Raising a lower bound with dressed operators: two C–N π bonds of the cyanate ion

The cyanate ion (CNO⁻, SMILES N#C[O-]). It lies along z. Bond lengths in Å: N–C 1.17. We keep 4 electrons in 4 localized RHF/6-31G* orbitals, and freeze the other 18. Filled in the mean field: 1 = πx(N–C), 2 = πy(N–C). Empty: 3 = πy*(N–C), 4 = πx*(N–C).

Let a_p and b_p remove an up and a down electron from orbital p, and E_pq = a_p†a_q + b_p†b_q. Then H = Σ h_pq E_pq + ½ Σ (pq|rs) (E_pq E_rs − δ_qr E_ps) is defined by these rounded integrals, with h_pq = h_qp and (pq|rs) = (qp|rs) = (rs|pq). Any others are set to zero. That can drop small repulsion integrals, apart from their mean field, which we add to h. With that and the rounding, this H is only a model of the active space. Energies are in millihartree.
h11 = −1718, h22 = −1718, h33 = −1140, h44 = −1140, h14 = −143, h23 = −143
(11|11) = 543, (11|22) = 497, (11|33) = 462, (11|44) = 495, (22|22) = 543, (22|33) = 495, (22|44) = 462, (33|33) = 529, (33|44) = 490, (44|44) = 529
(12|12) = 23, (13|13) = 13, (14|14) = 129, (23|23) = 129, (24|24) = 13, (34|34) = 20
(11|14) = 54, (11|23) = 46, (22|14) = 46, (22|23) = 54, (33|14) = −11, (33|23) = −15, (44|14) = −15, (44|23) = −11
(12|13) = 4, (12|24) = 4, (12|34) = 17, (13|24) = 13, (13|34) = −2, (14|23) = 103, (24|34) = −2

E₀ is the lowest energy of this finite-basis H for N↑ = 2 up and N↓ = 2 down electrons. Write u_p = a_p†a_p and d_p = b_p†b_p for the occupations. ⟨H⟩ is linear in the moments, the expectation values of normal-ordered products, which make up the reduced density matrices (RDMs). As H is real, we can take the state to be real, so that a product and its adjoint have the same moment. We also average every state over exchanging up and down, so that ⟨d1⟩ = ⟨u1⟩ and so on. Minimizing ⟨H⟩ over all values of the moments that meet a chosen set of necessary conditions is a semidefinite program, and gives a lower bound (the variational 2-RDM method, or bootstrap).

The N-representability conditions that we impose are:
- Sum rules: ⟨(N↑ − 2)X⟩ = ⟨(N↓ − 2)X⟩ = 0, where X is 1, a_p†a_q or b_p†b_q.
- The square O†O has ⟨O†O⟩ ≥ 0 for every real combination O of the operators in a chosen basis, so that their moment matrix ⟨A†B⟩ is positive semidefinite. It has a block for each way of changing N↑ and N↓, up to exchanging them: a†a (with b†b and 1), a†b, aa, ba, a†a†, a†b†, a and a†. Complete blocks give the P (pair), Q (hole pair) and G (particle–hole) conditions.

For a cubic operator O, the three-body terms cancel in the anticommutator {O†, O} = O†O + OO†, which we take as its square. So ⟨{O†, O}⟩ ≥ 0 is one more condition on the same moments (Erdahl). Cubic operators in the basis get blocks of their own, with entries ⟨{A†, B}⟩. The blocks are a†aa (with b†ba) and b†aa, which if complete give the T2 condition, and aaa and baa, which give T1.

This H is small enough to diagonalize, so we do that first. To make a trial state, we take the main kets of the exact lowest state, and optimize and round their amplitudes. This trial state, which we don't normalize, gives an upper bound. In its kets, pq creates the singlet pair a_p†b_q† + a_q†b_p†, and pp creates a_p†b_p†.
ψ = 500|11 22⟩ − 52|11 33⟩ − 52|22 44⟩ − 27|14 23⟩ + 10|33 44⟩ + 9|12 34⟩ − 7|11 44⟩ − 7|22 33⟩ − 6|11 23⟩ − 6|14 22⟩ − 5|14 33⟩ − 5|23 44⟩
Its energy is U ≈ −3896.320, and its correlation energy, counted from its first ket, is 52. The orbitals hold 1.96, 1.96, 0.04 and 0.04 electrons. By the gap we mean U minus the lower bound, and by a gain or loss a rise or fall of the lower bound. We also use E₀ to judge our progress and decide when to stop.

We start with every linear and quadratic operator in the basis. The bound is then −3897.502.

The solver's cost grows with the size of the moment matrix, so here we add dressed operators: fixed combinations of up to 6 terms, each of which takes only one row. To find candidates, we take the matrix that each cubic block would have if it were complete, as 1 − θ times its value at the minimizer plus θ times its value in ψ. We search it for small submatrices with a negative eigenvalue, and round the lowest eigenvectors of the most promising. There are three ways to use each: imposing only its own square, adding it to the basis as one operator, so that it can mix with the others in its block, and adding each of its terms separately. Each way includes the one before. At each step we try each candidate as one operator, and keep the one that gains most. Afterwards we compare the three ways for the winner and a random sample of the others. Choices are made before rounding, and ties or very near ties are broken arbitrarily. Gains, losses and computed bounds follow from the rounded gaps, so a very small gain or loss shows as zero. Moments, matrix entries, weights and other diagnostics are each rounded from unrounded values, so they can disagree in the last digits, or show as zero when small. Numbers are computed in floating point unless they are called proved. Proved bounds are rounded outwards, and the windows between them come from the printed numbers, as do percentages. By the minimizer we mean the optimal moments, taken near their analytic centre if they aren't unique.

The dual solution is a certificate: it writes ⟨H⟩ as the bound plus nonnegative terms, such as weighted squares. A term's slack is its value in ψ, so the slacks add up to the gap and show where the bound, or ψ, falls short. In a tight certificate, an operator's square can therefore have a large weight only if the operator nearly annihilates ψ. A certificate's split into squares isn't unique, so squares that we quote in different places can come from different splits. If a square averages to −v at the minimizer, forcing it up to zero should raise the bound by about kv²/2, where k is its stiffness. A new operator often gains more than that, since it allows other squares too. One extra solve gives the stiffness of every square: 1/k = gᵀ(∇²Φ)⁻¹g, where g is the gradient of that average with respect to the independent moments, and Φ = −μ Σ log det is the interior-point solver's barrier, summed over the blocks and scalar inequalities, at the central path's point with μ = gap/200.

Step 1. The gap is 1.182. We try 16 candidates, and show 5.
Slack in each block or other part of the certificate, leaving out any that rounds to zero: a†a 1.07, a†b 0.08, ba 0.01, a†b† 0.02.
Terms with most slack, taking at most one from each block: the square of a1†a4 + a2†a3 + b1†b4 + b2†b3 + … with weight 190 has 0.77.
The minimizer has ⟨u2d4⟩ = 0.0146 (0.0137 in ψ). For A = b2†a4a1 and B = b2†a3a2,
⟨{A†, A}⟩ = ⟨u2⟩ + ⟨u1u4⟩ − ⟨u1d2⟩ − ⟨u2d4⟩ = −0.00001
⟨{A†, B}⟩ = ⟨a1†a4†a3a2⟩ = −0.00045, ⟨{B†, B}⟩ = ⟨u2⟩ + ⟨u2u3⟩ − ⟨u2d2⟩ − ⟨u2d3⟩ = 0.0009
So O = A + 0.4B has ⟨{O†, O}⟩ = −0.00023, against 0.000089 in ψ.
θ | O | ⟨{O†, O}⟩ | in ψ | k | kv²/2 | gain from its square | as one operator | as separate terms
0.7 | a1†a3a2 + 0.4 b1†b3a2 + 0.12 b2†b1a3 + 0.04 b2†b3a1 | −0.00037 | 0.000075 | 310000 | 0.021 | 0.040 | 0.040 | 0.047
0 | b4†a4a3 + 0.5 b1†a4a2 | −0.00029 | 0.000066 | 190000 | 0.008 | 0.014 | 0.014 | 0.018
0.7 | b4†a4a3 + 0.7 b1†a4a2 + 0.6 b2†a3a2 + 0.4 b1†a3a1 + 0.1 b4†a3a1 + 0.02 b1†a4a3 | −0.00071 | 0.000015 | 110000 | 0.028 | 0.100 | 0.100 | 0.123
0 | b2†a4a1 + 0.4 b2†a3a2 | −0.00023 | 0.000089 | 490000 | 0.013 | 0.011 | 0.011 | 0.025
0 | b1a4a1 + 0.4 b1a3a2 | −0.00023 | 0.000089 | 490000 | 0.013 | 0.011 | 0.011 | 0.025
We keep b4†a4a3 + 0.7 b1†a4a2 + 0.6 b2†a3a2 + 0.4 b1†a3a1 + 0.1 b4†a3a1 + 0.02 b1†a4a3.

Step 2. The gap is 1.082. We try 14 candidates, and show 5.
The minimizer has ⟨u3⟩ = 0.0208 (0.0195 in ψ) and ⟨u4⟩ = 0.0207 (0.0195 in ψ). For A = b3a4a1 and B = b1a4a3,
⟨{A†, A}⟩ = 1 − ⟨u1⟩ − ⟨u3⟩ − ⟨u4⟩ + ⟨u1u4⟩ + ⟨u1d3⟩ + ⟨u3d4⟩ = 0.00058
⟨{A†, B}⟩ = ⟨a1†b3†b1a3⟩ = −0.00232, ⟨{B†, B}⟩ = 1 − ⟨u1⟩ − ⟨u3⟩ − ⟨u4⟩ + ⟨u1d3⟩ + ⟨u1d4⟩ + ⟨u3u4⟩ = 0.0058
So O = A + 0.4B has ⟨{O†, O}⟩ = −0.00035, against 0.000062 in ψ.
θ | O | ⟨{O†, O}⟩ | in ψ | k | kv²/2 | gain from its square | as one operator | as separate terms
0 | b1†b3a2 + 0.8 a1†a3a2 + 0.4 b4†b3a3 + 0.2 b1†b4a1 − 0.1 a2†a3a1 − 0.1 b3†b4a3 | −0.00051 | 0.00015 | 79000 | 0.010 | 0.027 | 0.027 | 0.035
0 | b3†a4a3 + b4†a3a2 − 0.9 b2†a3a1 − 0.6 b2†a4a2 − 0.2 b3†a3a1 | −0.0015 | 0.00015 | 13000 | 0.015 | 0.011 | 0.011 | 0.038
0 | b3†a3a2 + 0.4 b1†a2a1 | −0.00035 | 0.000062 | 270000 | 0.017 | 0.019 | 0.021 | 0.028
0.7 | b3†a4a3 − 0.5 b1†a4a1 + 0.5 b4†a3a2 − 0.4 b2†a3a1 + 0.01 b2†a4a3 | −0.00078 | 0.000040 | 93000 | 0.028 | 0.020 | 0.020 | 0.054
0 | b3a4a1 + 0.4 b1a4a3 | −0.00035 | 0.000062 | 270000 | 0.017 | 0.019 | 0.019 | 0.022
We keep b1†b3a2 + 0.8 a1†a3a2 + 0.4 b4†b3a3 + 0.2 b1†b4a1 − 0.1 a2†a3a1 − 0.1 b3†b4a3. Since a2†a3a1 takes an electron from the nearly empty πy*(N–C), and its adjoint puts an electron into the nearly full πx(N–C), both nearly annihilate ψ, and its square averages to only 0.031 there.

Step 3. The gap is 1.055. We try 13 candidates, and show 5.
The minimizer has ⟨u4⟩ = 0.0207 (0.0195 in ψ) and ⟨a1†a3†a4a2⟩ = −0.0157 (−0.0146 in ψ; coefficient −344 in ⟨H⟩, counting every term with this moment). For A = b4a4a2, B = b4a3a1 and C = b1a4a3,
⟨{A†, A}⟩ = 1 − ⟨u2⟩ − 2⟨u4⟩ + ⟨u2u4⟩ + ⟨u2d4⟩ + ⟨u4d4⟩ = 0.02267
⟨{A†, B}⟩ = ⟨a1†a3†a4a2⟩ = −0.01569, ⟨{B†, B}⟩ = 1 − ⟨u1⟩ − ⟨u3⟩ − ⟨u4⟩ + ⟨u1u3⟩ + ⟨u1d4⟩ + ⟨u3d4⟩ = 0.01061
⟨{A†, C}⟩ = ⟨a1†b3†b2a4⟩ = 0.01189, ⟨{B†, C}⟩ = −⟨a1†b4†b1a4⟩ = −0.00807, ⟨{C†, C}⟩ = 1 − ⟨u1⟩ − ⟨u3⟩ − ⟨u4⟩ + ⟨u1d3⟩ + ⟨u1d4⟩ + ⟨u3u4⟩ = 0.00604
So O = A + 0.8B − 0.8C has ⟨{O†, O}⟩ = −0.00047, against 0.00010 in ψ.
θ | O | ⟨{O†, O}⟩ | in ψ | k | kv²/2 | gain from its square | as one operator | as separate terms
0.7 | b3†a4a3 − 0.8 b1†a4a1 − 0.8 b2†a3a1 + 0.7 b4†a3a2 − 0.67 b2†a4a2 + 0.02 b2†a4a3 | −0.0010 | 0.00004 | 24000 | 0.012 | 0.014 | 0.014 | 0.033
0 | b4†a4a2 + 0.7 b4†a3a1 | −0.00024 | 0.000022 | 400000 | 0.012 | 0.020 | 0.020 | 0.021
0 | b3a4a1 + 0.4 b1a4a3 | −0.00019 | 0.000062 | 420000 | 0.008 | 0.011 | 0.011 | 0.015
0.7 | b3a2a1 + 0.5 b2a4a2 + 0.4 b4a4a1 + 0.01 b2a2a1 | −0.00029 | 0.000010 | 170000 | 0.007 | 0.008 | 0.008 | 0.012
0 | b4a4a2 + 0.8 b4a3a1 − 0.8 b1a4a3 | −0.00047 | 0.00010 | 150000 | 0.017 | 0.013 | 0.013 | 0.024
We keep b4†a4a2 + 0.7 b4†a3a1.

Step 4. The gap is 1.035. We try 12 candidates, and show 4.
The minimizer has ⟨u2d4⟩ = 0.0146 (0.0137 in ψ). For A = b2†a4a1 and B = b4†a4a3,
⟨{A†, A}⟩ = ⟨u2⟩ + ⟨u1u4⟩ − ⟨u1d2⟩ − ⟨u2d4⟩ = 0.00021
⟨{A†, B}⟩ = −⟨a1†b4†b2a3⟩ = 0.00141, ⟨{B†, B}⟩ = ⟨u4⟩ + ⟨u3u4⟩ − ⟨u3d4⟩ − ⟨u4d4⟩ = 0.0059
So O = A − 0.2B has ⟨{O†, O}⟩ = −0.00012, against 0.000029 in ψ.
θ | O | ⟨{O†, O}⟩ | in ψ | k | kv²/2 | gain from its square | as one operator | as separate terms
0 | a1†a3a2 + 0.4 b1†b3a2 + 0.1 b2†b1a3 + 0.04 b2†b3a1 | −0.000092 | 0.000095 | 690000 | 0.003 | 0.002 | 0.006 | 0.010
0 | b2†a4a1 − 0.2 b4†a4a3 | −0.00012 | 0.000029 | 1300000 | 0.009 | 0.019 | 0.020 | 0.024
0.7 | b4†a3a2 + 0.13 b3†a4a2 | −0.00011 | 0.000004 | 990000 | 0.006 | 0.018 | 0.018 | 0.018
0 | b3a4a1 + 0.9 b1a4a3 + 0.6 b2a3a2 − 0.3 b4a4a2 − 0.01 b4a4a3 | −0.00034 | 0.000035 | 72000 | 0.004 | 0.006 | 0.006 | 0.014
We keep b2†a4a1 − 0.2 b4†a4a3. Since b2†a4a1 takes an electron from the nearly empty πx*(N–C), and its adjoint puts an electron into the nearly full πx(N–C), both nearly annihilate ψ, and its square averages to only 0.0004 there.

Step 5. The gap is 1.015. We try 10 candidates, and show 6.
The minimizer has ⟨u3⟩ = 0.0207 (0.0195 in ψ) and ⟨u4⟩ = 0.0207 (0.0195 in ψ). For A = b3a2a1, B = b4a4a1, C = b2a4a2 and D = b2a2a1,
⟨{A†, A}⟩ = 1 − ⟨u1⟩ − ⟨u2⟩ − ⟨u3⟩ + ⟨u1u2⟩ + ⟨u1d3⟩ + ⟨u2d3⟩ = 0.00587
⟨{A†, B}⟩ = ⟨a2†b3†b4a4⟩ = −0.00011, ⟨{B†, B}⟩ = 1 − ⟨u1⟩ − 2⟨u4⟩ + ⟨u1u4⟩ + ⟨u1d4⟩ + ⟨u4d4⟩ = 0.00034
⟨{A†, C}⟩ = −⟨a1†b3†b2a4⟩ = −0.01160, ⟨{B†, C}⟩ = ⟨a1†b4†b2a2⟩ = 0.00004, ⟨{C†, C}⟩ = 1 − 2⟨u2⟩ − ⟨u4⟩ + ⟨u2u4⟩ + ⟨u2d2⟩ + ⟨u2d4⟩ = 0.02256
⟨{A†, D}⟩ = −⟨a2†a3⟩ + ⟨d1a2†a3⟩ + ⟨d2a2†a3⟩ = −0.0123, ⟨{B†, D}⟩ = ⟨a2†b2†b4a4⟩ = −0.014, ⟨{C†, D}⟩ = ⟨a1†a4⟩ − ⟨u2a1†a4⟩ − ⟨d2a1†a4⟩ = 0.012, ⟨{D†, D}⟩ = 1 − ⟨u1⟩ − 2⟨u2⟩ + ⟨u1u2⟩ + ⟨u1d2⟩ + ⟨u2d2⟩ = 0.96
So O = A + 0.5B + 0.5C + 0.01D has ⟨{O†, O}⟩ = −0.00027, against 0.000020 in ψ.
θ | O | ⟨{O†, O}⟩ | in ψ | k | kv²/2 | gain from its square | as one operator | as separate terms
0 | b3†a4a3 + 0.8 b4†a3a2 − 0.5 b2†a3a1 + 0.3 b4†a4a1 + 0.01 b2†a4a3 | −0.00040 | 0.000011 | 56000 | 0.004 | 0.005 | 0.005 | 0.014
0 | b3†a4a3 − 0.5 b2†a3a1 + 0.5 b4†a3a2 + 0.01 b2†a4a3 | −0.00026 | 0.000020 | 120000 | 0.004 | 0.005 | 0.005 | 0.006
0 | b4†a3a2 + 0.7 b4†a4a1 | −0.000070 | 0.0000038 | 1800000 | 0.004 | 0.009 | 0.009 | 0.009
0.7 | b3a2a1 + 0.5 b2a4a2 + 0.4 b4a4a1 + 0.01 b2a2a1 | −0.00024 | 0.000010 | 160000 | 0.005 | 0.006 | 0.006 | 0.006
0 | b3a2a1 + 0.8 b4a4a1 + 0.5 b2a4a2 + 0.3 b4a3a2 + 0.01 b2a2a1 | −0.00040 | 0.000011 | 56000 | 0.004 | 0.005 | 0.005 | 0.014
0 | b3a2a1 + 0.5 b4a4a1 + 0.5 b2a4a2 + 0.01 b2a2a1 | −0.00027 | 0.000020 | 120000 | 0.004 | 0.005 | 0.005 | 0.006
We keep b4†a3a2 + 0.7 b4†a4a1.

Step 6. The gap is 1.006. We try 11 candidates, and show 4.
For A = b1†a2a1, B = b4†a3a1 and C = b4†a2a1,
⟨{A†, A}⟩ = ⟨u1⟩ + ⟨u1u2⟩ − ⟨u1d1⟩ − ⟨u1d2⟩ = 0.00591
⟨{A†, B}⟩ = −⟨a1†b3†b2a4⟩ = −0.01162, ⟨{B†, B}⟩ = ⟨u4⟩ + ⟨u1u3⟩ − ⟨u1d4⟩ − ⟨u3d4⟩ = 0.02245
⟨{A†, C}⟩ = ⟨a1†a4⟩ − ⟨d1a1†a4⟩ − ⟨d2a1†a4⟩ = 0.014, ⟨{B†, C}⟩ = ⟨u1a2†a3⟩ − ⟨d4a2†a3⟩ = −0.011, ⟨{C†, C}⟩ = ⟨u4⟩ + ⟨u1u2⟩ − ⟨u1d4⟩ − ⟨u2d4⟩ = 0.96
So O = A + 0.5B − 0.01C has ⟨{O†, O}⟩ = −0.00017, against 0.000049 in ψ.
θ | O | ⟨{O†, O}⟩ | in ψ | k | kv²/2 | gain from its square | as one operator | as separate terms
0 | b3†a4a3 − 0.5 b1†a4a1 − 0.4 b2†a3a1 − 0.05 b3†a4a2 + 0.01 b2†a4a3 | −0.00027 | 0.000029 | 330000 | 0.012 | 0.008 | 0.008 | 0.012
0 | b3†a4a3 − 0.5 b2†a3a1 | −0.00018 | 0.000066 | 340000 | 0.006 | 0.002 | 0.002 | 0.002
0.7 | b3†a4a3 − 0.5 b1†a4a1 − 0.43 b2†a3a1 − 0.05 b3†a4a2 + 0.01 b2†a4a3 | −0.00028 | 0.000005 | 330000 | 0.013 | 0.009 | 0.009 | 0.012
0 | b1†a2a1 + 0.5 b4†a3a1 − 0.01 b4†a2a1 | −0.00017 | 0.000049 | 340000 | 0.005 | 0.002 | 0.003 | 0.007
We keep b3†a4a3 − 0.5 b1†a4a1 − 0.43 b2†a3a1 − 0.05 b3†a4a2 + 0.01 b2†a4a3.

Step 7. The gap is 0.997. We try 13 candidates, and show 6.
The minimizer has ⟨u1u3⟩ = 0.0169 (0.0156 in ψ). For A = a1†a3a2, B = b1†b2a3 and C = b2†b1a3,
⟨{A†, A}⟩ = ⟨u1⟩ − ⟨u1u2⟩ − ⟨u1u3⟩ + ⟨u2u3⟩ = 0.000954
⟨{A†, B}⟩ = −⟨a1†b2†b1a2⟩ = −0.00279, ⟨{B†, B}⟩ = ⟨u1⟩ − ⟨u1u2⟩ − ⟨u1d3⟩ + ⟨u2d3⟩ = 0.01158
⟨{A†, C}⟩ = −⟨a1†b1†b2a2⟩ = −0.00279, ⟨{B†, C}⟩ = 0, ⟨{C†, C}⟩ = ⟨u2⟩ − ⟨u1u2⟩ + ⟨u1d3⟩ − ⟨u2d3⟩ = 0.0231
So O = A + 0.24B + 0.1C has ⟨{O†, O}⟩ = −0.000045, against 0.000070 in ψ.
θ | O | ⟨{O†, O}⟩ | in ψ | k | kv²/2 | gain from its square | as one operator | as separate terms
0 | a1†a3a2 + 0.25 b1†b2a3 + 0.12 b2†b1a3 + 0.03 a2†a3a1 | −0.000083 | 0.000023 | 970000 | 0.003 | 0.002 | 0.002 | 0.005
0 | a1†a3a2 + 0.24 b1†b2a3 + 0.1 b2†b1a3 | −0.000045 | 0.000070 | 920000 | 0.001 | 0.001 | 0.001 | 0.003
0 | b3†a4a1 − 0.6 b4†a4a3 − 0.3 b1†a4a2 − 0.2 b4†a4a2 | −0.00019 | 0.000034 | 100000 | 0.002 | 0.002 | 0.003 | 0.017
0.7 | b3†a4a1 − 0.8 b2†a3a2 − 0.8 b4†a4a3 − 0.3 b1†a4a2 + 0.1 b4†a3a1 − 0.01 b1†a4a3 | −0.00038 | 0.000015 | 45000 | 0.003 | 0.004 | 0.004 | 0.025
0.7 | b2†a3a2 + 0.34 b4†a4a3 − 0.3 b3†a4a1 + 0.01 b1†a4a3 | −0.00014 | 0.000003 | 500000 | 0.005 | 0.006 | 0.006 | 0.016
0 | b4†a4a1 − 0.7 b4†a3a2 + 0.4 b3†a3a1 | −0.00012 | 0.000039 | 390000 | 0.003 | 0.002 | 0.002 | 0.004
We keep b2†a3a2 + 0.34 b4†a4a3 − 0.3 b3†a4a1 + 0.01 b1†a4a3. To see why b3†a4a1 and b1†a4a3 go together, note that (b3†a4a1)†|22 33⟩ = −(b1†a4a3)†|11 22⟩. These kets have amplitudes −7 and 500 in ψ, so they cancel in the adjoint of b3†a4a1 − 0.014 b1†a4a3. Its square averages to 0.00018 in ψ, against 0.00038 for b3†a4a1 alone.

Step 8. The gap is 0.991. We try 7 candidates, and show 5.
The minimizer has ⟨u4⟩ = 0.0207 (0.0195 in ψ). For A = b2a3a1, B = b1a4a1 and C = b2a4a2,
⟨{A†, A}⟩ = 1 − ⟨u1⟩ − ⟨u2⟩ − ⟨u3⟩ + ⟨u1u3⟩ + ⟨u1d2⟩ + ⟨u2d3⟩ = 0.01134
⟨{A†, B}⟩ = ⟨a1†b4†b3a2⟩ = −0.00203, ⟨{B†, B}⟩ = 1 − 2⟨u1⟩ − ⟨u4⟩ + ⟨u1u4⟩ + ⟨u1d1⟩ + ⟨u1d4⟩ = 0.00032
⟨{A†, C}⟩ = ⟨a1†a3†a4a2⟩ = −0.01593, ⟨{B†, C}⟩ = ⟨a1†b1†b2a2⟩ = 0.00279, ⟨{C†, C}⟩ = 1 − 2⟨u2⟩ − ⟨u4⟩ + ⟨u2u4⟩ + ⟨u2d2⟩ + ⟨u2d4⟩ = 0.02225
So O = A + B + 0.6C has ⟨{O†, O}⟩ = −0.00016, against 0.000075 in ψ.
θ | O | ⟨{O†, O}⟩ | in ψ | k | kv²/2 | gain from its square | as one operator | as separate terms
0 | b2†a2a1 + b2†a4a2 − 0.8 b1†a3a2 + 0.6 b2†a3a1 − 0.5 b3†a4a2 | −0.00038 | 0.00011 | 20000 | 0.001 | 0.002 | 0.002 | 0.016
0 | b1†a3a2 − b2†a4a2 − 0.6 b2†a3a1 | −0.00017 | 0.000075 | 290000 | 0.004 | 0.008 | 0.009 | 0.013
0 | b2a3a1 − b2a4a3 + 0.8 b1a4a1 + 0.6 b2a4a2 − 0.5 b3a3a1 | −0.00038 | 0.00011 | 20000 | 0.001 | 0.002 | 0.002 | 0.011
0 | b2a3a1 + b1a4a1 + 0.6 b2a4a2 | −0.00016 | 0.000075 | 290000 | 0.004 | 0.008 | 0.008 | 0.011
0 | b1a4a1 + 0.2 b2a3a1 | −0.000045 | 0.000010 | 1900000 | 0.002 | 0.006 | 0.006 | 0.008
We keep b1†a3a2 − b2†a4a2 − 0.6 b2†a3a1.

With 8 dressed operators, the bound is −3897.302 and the gap is 0.982. We stop here, because our limited search finds no candidate that gains much, though a wider one might. The operators' squares alone would leave a gap of 1.001, and their separate terms (24 operators) would leave 0.968.
For comparison, a greedy search with up to 8 plain operators, which also adds many operators at once and prunes them, picks these, with the gap after each: b4a4a1, b4a3a2 and b2a4a3 → 1.106; b3a3a1, b3a4a2 and b3a4a3 → 1.036; b2a4a2 → 0.991. It takes one more step, to a gap of 0.985 with 8 operators added in all, but we undo it because it gains less per operator than this search's threshold for a last step, about 1.5% of the gap. For the dressed operators the threshold was 0.5%, so the comparison isn't on equal terms.

Completing every cubic block would leave a gap of 0.306.

The sum-of-squares certificate for the conditions that we chose, rounded to rational numbers and verified in exact arithmetic, proves E₀ ≥ −3897.302. These are some of its main squares:
weight | operator | slack
229 | a1†b1† − 0.3 a2†b2† + 0.1 a4†b4† + 0.08 a1†b4† + … | 0.04
205 | b2†b3 + 0.9 a2†a3 + 0.89 a1†a4 + 0.85 b1†b4 + … | 0.68
153 | a2†b2† + 0.11 a3†b3† + 0.09 a2†b3† + 0.09 a3†b2† + … | 0.02
124 | b3a3 + 0.31 b4a4 + 0.11 b2a2 − 0.09 b3a2 + … | 0.01
107 | a2†b3 − 0.92 a1†b4 + 0.11 a3†b3 − 0.09 a3†b2 + … | 0.04
100 | a1†b2† + a2†b1† + 0.09 a3†b4† + 0.09 a4†b3† + … | 0.04
Note that a1†b1†|22 44⟩ = a4†b4†|11 22⟩. These kets have amplitudes −52 and 500 in ψ, so they cancel in a1†b1† + 0.1 a4†b4†. Its square averages to 0.00054 in ψ, against 0.011 for a1†b1† alone.

With the trial state, we have proved −3897.302 ≤ E₀ ≤ −3896.319, a window of 0.983, or 1.9% of ψ's correlation energy. Our earlier diagonalization gave E₀ ≈ −3896.323, so the lower bound is off by 0.979 and the upper by 0.004.